A spin glass with local fields on the two-leg ladder, repeating every 24 sites

The infinite two-leg ladder consists of the integer points (x, y) with y = 0 or 1, with metric R² = x² + y². Spins σ = ±1 have H = −Σ J σσ′ − Σ η σ, with bonds on the pairs at R² = 1. The couplings have period (12,0). A cell's sites are a (0,0), b (1,0), c (2,0), d (3,0), e (4,0), f (5,0), g (6,0), h (7,0), i (8,0), j (9,0), k (10,0), l (11,0), m (0,1), n (1,1), o (2,1), p (3,1), q (4,1), r (5,1), s (6,1), t (7,1), u (8,1), v (9,1), w (10,1), x (11,1). Two letters name a bond, which may cross into the next cell. Unless listed, J = 1 and η = 0.

Sample 1: J = −1 on ab, fr, ht, jk, jv, mn, pq, vw; η = −1 on i, k, p; η = 1 on r; η = −2 on h, w, x; η = 2 on e, j.
Sample 2: J = −1 on eq, jk, op, qr, vw; η = −1 on d, j, v, w; η = 1 on a, o; η = −2 on c, i, m, u; η = 2 on e, s.
Sample 3: J = −1 on bc, ef, fg, hi, iu, jv, op, qr, vw; η = −1 on b, k; η = 1 on i, u, x; η = −2 on c, n, v; η = 2 on d, q, r, t.
Sample 4: J = −1 on ab, am, bn, co, pq, wx; η = −1 on c, k, p, r; η = 1 on d; η = −2 on e, m, o, q.

Bound each sample's ground-state energy per cell, E₀, over all configurations of the infinite lattice.

Per cell, E = −S + 2W, where S is the sum of the strengths |J| and |η|, and W is that sum over the broken (positive) terms. A loop with a negative product of J, or a path [a…b] with a negative product of J and its two end fields, must break one of these terms. If such loops and paths are weighted so that those through each term add to at most its strength, their total weight is at most W. Those tried here repeat no letter, paths have at most 6 terms, and loops must close in the infinite lattice.

Sample 1 has S = 50. Its shortest candidate has 3 terms ([ij]), and the best weights give W ≥ 1. Breaking ij in every cell would pay for it, but gives deqp no break. Allowing up to 4, 5, 6 terms (13, 22, 41 candidates) gives 5, 6, 7.
The certificate puts weight 1 on [ij], deqp, hiut, jkwv, [ponmx]; 1/2 on fgsr, [efr], [efgh], [hgsr]. So E₀ ≥ −50 + 2·7 = −36.
Setting σ = +1 only on b, c, d, e, j, n, o, q, r breaks dp, ef, ht, ij, op, rs, vw, so W = 7 and E₀ = −36. The shortest loops and paths proved 14% of W. A ground state can break terms with spare strength only at zero density, and here these are ab, al, am, bc, bn, cd, co, kl, lx, qr, st, uv, wx, e, h, j, k, w, x.

Sample 2 has S = 54. Its shortest candidates have 3 terms ([am], [co], [de], [vw]), and the best weights give W ≥ 4. Breaking am, co, de, vw in every cell would pay for these, but gives [abc] no break. Allowing up to 4, 5 terms (14, 32 candidates) gives 6, 8.
The certificate puts weight 1 on [de], cdpo, [abc], [jkw], [mno], [stu], [ihgs], [mxwv]. So E₀ ≥ −54 + 2·8 = −38.
Setting σ = +1 only on e, f, g, o, r, s breaks co, de, gh, jk, no, st, vw, a (a single letter is a field), so W = 8 and E₀ = −38. The shortest loops and paths proved 50% of W. Strength is spare on al, am, bn, ef, eq, fg, fr, ht, ij, iu, jv, kl, lx, pq, qr, rs, uv, c, e, i, u.

Sample 3 has S = 55. Its shortest candidates have 3 terms ([bc], [cd], [iu], [qr], [uv]), and the best weights give W ≥ 4. Breaking bc, cd, qr, u in every cell would pay for these, but gives fgsr no break. Allowing up to 4 terms (18 candidates) gives 8.
The certificate puts weight 1 on [bc], [cd], [qr], [uv], fgsr, [iht], [kjv], [nmx]. So E₀ ≥ −55 + 2·8 = −39.
Setting σ = +1 only on d, e, g, h, p, q, r, s, t, u, v breaks bc, cd, fr, qr, i, v, x, so W = 8 and E₀ = −39. The shortest loops and paths proved 50% of W.

Sample 4 has S = 49. Its shortest candidates have 3 terms ([cd], [co], [de], [dp], [pq]), and the best weights give W ≥ 3. Breaking pq, c, d in every cell would pay for these, but gives abnm no break. Allowing up to 4, 5 terms (16, 29 candidates) gives 5, 6.
The certificate puts weight 1 on [de], [pq], cdpo, [cbno]; 1/2 on alxm, klxw, [klam], [kwxm]. So E₀ ≥ −49 + 2·6 = −37.
Setting σ = +1 only on b, c, d, p breaks am, de, op, wx, c, p, so W = 6 and E₀ = −37. The shortest loops and paths proved 50% of W.

All this took 0.2 s.